The lowest [3,1]D level of four electrons on a many-valley donor of charge 6: Temple's bound with correlated Gaussians

In an isotropic effective-mass model, four electrons with spin and valley labels are bound to a fixed charge Z = 6. In the continuum and in effective hartree, H = Σᵢ(pᵢ²/2 − 6/rᵢ) + Σᵢ<ⱼ 1/rᵢⱼ. The sector [3,1]D has an orbital function of Young symmetry [3,1] (three electrons can share an orbital, but not four), L = 2 and even parity, with multiplets at E₁ ≤ E₂ ≤ …. Enclose E₁.

Bounds and ranges are rounded outwards (lower ends down, upper ends up), with c, η and U rounded up, and ρ − U down. The tables' gaps and shares come from the printed numbers.

Without repulsion [3,1]D begins with 1s³3d at −56; 1s³4d at −55.125. With hydrogenic orbitals of charge ζ, the repulsion in 1s³3d [3,1]D is, in Slater integrals, 3F⁰(1s,1s) + 3F⁰(1s,3d) − G²(1s,3d)/5 = (15/8 + 5457/16384 − 81/327680)ζ ≤ 2.2079ζ. So E₁ ≤ (14/9)(ζ² − 12ζ) + 2.2079ζ, or −43.536 at ζ = 5.29. Temple's inequality needs a proved ρ ≤ E₂ above the trial energy U, and −55.125 falls 12 short of this one. Bazley's inequality 1/r₁₂ ≥ P(P r₁₂ P)⁻¹P gives solvable Hamiltonians below H, where P projects on pairs from a set of hydrogenic and compact Slater-type orbitals. All omitted orbitals of each l are lowered to the first of them (marked ≥) and feel no repulsion, so the lowest state that uses one is infinitely degenerate, and caps every bound.
orbitals | states | cap (core + omitted orbitals) | E₁ ≥ | E₂ ≥
no repulsion | – | – | −56 | −55.125
1s, 3d–4d | 62 | [3]S + ≥5d at −46.492 | −46.492 | −46.492
1s, 3d–4d + 2 compact | 159 | [3]S + ≥5d at −45.201 | −45.201 | −45.201
1s, 3d–6d + 2 compact | 1117 | [3]S + ≥7d at −44.849 | −44.989 | −44.849
1s, 3d–6d + 5 compact | 3603 | [3]S + ≥7d at −44.321 | −44.460 | −44.321
1s, 3d–6d + 9 compact | 12709 | [3]S + ≥7d at −44.143 | −44.283 | −44.143
1s, 3d–6d + 14 compact | 37839 | [3]S + ≥7d at −44.075 | −44.215 | −44.075
The best U will be about −44.052, above every entry for E₂. We take ρ = −43.86, which is below the continuum (see the end), but isn't proved to be below E₂. So each lower bound in the next table is on the highest level E under ρ, which may not be E₁.

Let ψ be a normalized sum of Gaussians exp(−Σ aᵢⱼ rᵢ·rⱼ) times (uₓ + iu_y)(vₓ + iv_y), with u and v linear in the rᵢ, projected on [3,1]D. Put U = ⟨H⟩, R = (H − U)ψ and σ = ‖R‖. No spectrum lies between E and ρ, so ⟨(H − E)(H − ρ)⟩ ≥ 0, which is Temple's E ≥ U − σ²/(ρ − U). Gaussians lack cusps, so it can pay to discount R at high momenta. Inserting a weight 1/(H + c) > 0 replaces σ² by (ρ + c)⟨R,(H + c)⁻¹R⟩. Split H into kinetic and potential energy, T + V. In this sector H ≥ −44.215, so a dilation gives 0.92T + V ≥ −44.215/0.92. Hence H + c ≥ 0.08(T + 4) for c = 48.38 ≥ 0.08 × 4 + 44.215/0.92. As (ρ + c)/0.08 ≤ 56.5, the weighted bound is E ≥ U − 56.5η/(ρ − U), for any η ≥ ⟨R,(T + 4)⁻¹R⟩. In ball arithmetic, with gaps relative to a binding energy of about 0.500:
Gaussians | U | ρ − U | σ² | Temple | η | weighted | its gap | seconds
1 | −40.54 | not positive | 972 | no bound | 3.48 | no bound | – | 0.2
8 | −43.980 | 0.120 | 264 | −2244 | 0.0367 | −61.3 | 3500% | 1.4
30 | −44.0450 | 0.185 | 121 | −699 | 0.00631 | −45.98 | 387% | 6.8
80 | −44.05155 | 0.191 | 33.2 | −218 | 5.50×10⁻⁴ | −44.215 | 33% | 33
200 | −44.052071 | 0.192 | 11.2 | −102.4 | 3.88×10⁻⁵ | −44.0635 | 2.3% | 200
450 | −44.0521048 | 0.192 | 3.24 | −61.0 | 4.81×10⁻⁶ | −44.05353 | 0.29% | 940

To get η, use 1/(T + 4) ≤ 2.61 Σ t·exp(−tT) over t = 0.1, 0.01, …. For three of the bases, here is ⟨R,exp(−tT)R⟩ with its rounded share of the sum. At all smaller t it's replaced by σ².
t | eight Gaussians | 80 Gaussians | 450 Gaussians
0.1 | 0.0136 (9.7%) | 1.30×10⁻⁴ (6.2%) | 6.34×10⁻⁷ (3.4%)
0.01 | 0.406 (29%) | 0.00500 (24%) | 4.63×10⁻⁵ (25%)
0.001 | 4.33 (31%) | 0.0746 (35%) | 6.61×10⁻⁴ (36%)
10⁻⁴ | 26.9 (19%) | 0.452 (21%) | 0.00362 (20%)
10⁻⁵ | 130 (9.3%) | 1.79 (8.5%) | 0.0157 (8.5%)
10⁻⁶ | – | 6.09 (2.9%) | 0.0686 (3.7%)
10⁻⁷ | – | – | 0.283 (1.5%)
the rest | 264 (2.1%) | 33.2 (1.8%) | 3.24 (2.0%)

The last bound loses 56.5 × 4.81×10⁻⁶/0.192 = 0.00142, where Temple's loses 3.24/0.192 = 16.9. Down the ladder the residual's effective kinetic energy σ²/η runs 280, 7200, 19000, 60000, 290000, 670000, against ⟨T⟩ ≈ 44.1. The earlier U lie 1.0, 2.0, 1.1, 1.0 and 0.87 times their η above the last U, whereas the bound has to allow for an error of 294η.

Without a hypothesis we have only −44.215 ≤ E₁ ≤ −44.0521048. Either E₁ ≥ −44.05353, or a second [3,1]D level lies below −43.86. The [3,1]D continuum starts at the lowest [3]S level of three electrons, which a separate calculation puts in [−43.56, −43.55]. So E₁ is bound by 0.49 to 0.67. Uncertified, ψ has ⟨rᵢ⟩ = 1.088, ⟨rᵢⱼ⟩ = 1.966, ⟨1/rᵢ⟩ = 4.1148 and ⟨1/rᵢⱼ⟩ = 1.775, so ⟨V⟩ = −24 × 4.1148 + 6 × 1.775 ≈ −88.11.

The same method at other charges:
Z | ρ without repulsion | ρ with Bazley's | Gaussians | U | η | weighted
4 | −24.5 | −17.4832 | 450 | −17.3555403 | 2.81×10⁻⁶ | no bound
10 | −153.125 | −133.91 | 450 | −134.777601 | 1.23×10⁻⁵ | −134.78049
18 | −496.125 | −460.82 | 450 | −465.560438 | 4.78×10⁻⁵ | −465.56663